Ranking eight arrangements of BeH₂⁴⁺ at R = 1.25 bohr

Two electrons move in the continuum around fixed charges Z = 4, 1 and 1. In atomic units Ĥ is the sum of h = −∇²/2 − ΣZ/r for each electron and the Coulomb energies among the electrons and among the centres. With R = 1.25, the shapes are:
(a) Be and H(2) are each a distance R from H(1), at an angle of 75° (Cs)
(b) H(1) and H(2) are each a distance R from Be, at an angle of 90° (C2v, in the yz plane)
(c) Be and H(2) are each a distance R from H(1), at an angle of 90° (Cs)
(d) H(1) and H(2) are each a distance R from Be, at an angle of 120° (C2v, in the yz plane)
(e) Be and H(2) are each a distance R from H(1), at an angle of 120° (Cs)
(f) H(1) and H(2) are each a distance R from Be, at an angle of 150° (C2v, in the yz plane)
(g) Be and H(2) are each a distance R from H(1), at an angle of 150° (Cs)
(h) H(1) is a distance R from H(2) and Be is 3R/2 from it, at an angle of 60° (Cs)
How are their lowest singlets and triplets ordered?

Bounds are rounded outwards (lower ones down, upper ones up). Widths come from the printed bounds.

Each shape's own Coulomb energy, and certified bounds on its lowest one-electron levels, are:

shape | centres' energy | lower bounds on the levels of h
(a) | 1/1.25 + 4/1.25 + 4/1.522 ≈ 6.628 | 1a′ −9.468, 2a′ −4.183, 3a′ −3.452
(b) | 2·4/1.25 + 1/1.768 ≈ 6.966 | 1a₁ −9.609, 2a₁ −4.005, 1b₂ −3.741
(c) | 1/1.25 + 4/1.25 + 4/1.7678 ≈ 6.263 | 1a′ −9.376, 2a′ −4.101, 3a′ −3.328
(d) | 2·4/1.25 + 1/2.165 ≈ 6.862 | 1a₁ −9.606, 1b₂ −3.832, 2a₁ −3.789
(e) | 1/1.25 + 4/1.25 + 4/2.165 ≈ 5.848 | 1a′ −9.275, 2a′ −3.993, 3a′ −3.167
(f) | 2·4/1.25 + 1/2.415 ≈ 6.814 | 1a₁ −9.604, 1b₂ −3.882, 2a₁ −3.613
(g) | 1/1.25 + 4/1.25 + 4/2.415 ≈ 5.656 | 1a′ −9.237, 2a′ −3.937, 3a′ −3.092
(h) | 1/1.25 + 4/1.654 + 4/1.875 ≈ 5.352 | 1a′ −9.146, 2a′ −3.847, 3a′ −3.141

The electrons' repulsion is positive, so filling those levels gives a lower bound, called bare. Bazley's bound restores part of the repulsion, by the Cauchy–Schwarz inequality 1/r₁₂ ≥ (Q r₁₂ Q)⁻¹ on a set Q of orbital pairs. Correlated Gaussians give the upper bound. If that lies below Bazley's bound ρ on the next level of the same symmetry (or a later one, if several are treated together), their residual, weighted by the inverse kinetic energy, gives a third lower bound (Temple and Lehmann). The lowest singlet has no node and so is totally symmetric, while for other spins the lower bounds are taken over every symmetry and Gaussians are tried in the likeliest. The leading configurations' weights are uncertified. Energies below include the centres' own, unrounded. Each enclosure's width is divided by the difference between the table's highest and lowest upper bounds, and braces group overlapping enclosures.

singlet | lowest found | bare | Bazley | best enclosure | width
(a) | ¹A′ (1a′)² 98% | −12.308 | −10.129 | [−9.9691299, −9.9690865] | 0.0064%
(b) | ¹A₁ (1a₁)² 98% | −12.253 | −10.070 | [−9.9120758, −9.9120596] | 0.0024%
(c) | ¹A′ (1a′)² 98% | −12.490 | −10.309 | [−10.1483872, −10.1483546] | 0.0048%
(d) | ¹A₁ (1a₁)² 98% | −12.351 | −10.160 | [−10.0064364, −10.0064239] | 0.0018%
(e) | ¹A′ (1a′)² 98% | −12.703 | −10.520 | [−10.3530490, −10.3530221] | 0.0040%
(f) | ¹A₁ (1a₁)² 98% | −12.394 | −10.206 | [−10.0484508, −10.0484365] | 0.0021%
(g) | ¹A′ (1a′)² 98% | −12.818 | −10.628 | [−10.4474978, −10.4474736] | 0.0036%
(h) | ¹A′ (1a′)² 98% | −12.940 | −10.759 | [−10.5906830, −10.5906592] | 0.0035%

So (h) < (g) < (e) < (c) < (f) < (d) < (a) < (b), with (h) the lowest of these by at least 0.1431614. Of 28 comparisons with the upper bounds, the bare bounds settle 0, Bazley's 18 and the best 28. Without the centres' energy the order is (b) < (d) < (f) < (a) < (c) < (e) < (g) < (h).

triplet | lowest found | bare | Bazley | best enclosure | width
(a) | ³A′ 1a′ 2a′ 98% | −7.023 | −6.193 | [−6.184505, −6.183942] | 0.046%
(b) | ³A₁ 1a₁ 2a₁ 98% | −6.649 | −5.787 | [−5.777564, −5.777387] | 0.014%
(c) | ³A′ 1a′ 2a′ 98% | −7.215 | −6.407 | [−6.398046, −6.397581] | 0.038%
(d) | ³A₁ 1a₁ 2a₁ 97% | −6.577 | −5.686 | [−5.676958, −5.676568] | 0.032%
(e) | ³A′ 1a′ 2a′ 97% | −7.421 | −6.633 | [−6.619217, −6.618811] | 0.033%
(f) | ³B₂ 1a₁ 1b₂ 98% | −6.672 | −5.772 | [−5.762362, −5.762181] | 0.015%
(g) | ³A′ 1a′ 2a′ 97% | −7.518 | −6.736 | [−6.712943, −6.712654] | 0.023%
(h) | ³A′ 1a′ 2a′ 97% | −7.641 | −6.916 | [−6.907058, −6.906593] | 0.038%

So (h) < (g) < (e) < (c) < (a) < (b) < (f) < (d), with (h) the lowest of these by at least 0.193650. Of 28 comparisons with the upper bounds, the bare bounds settle 7, Bazley's 28 and the best 28. Without the centres' energy the order is (a) < (b) < (c) < (f) < (d) < (e) < (g) < (h).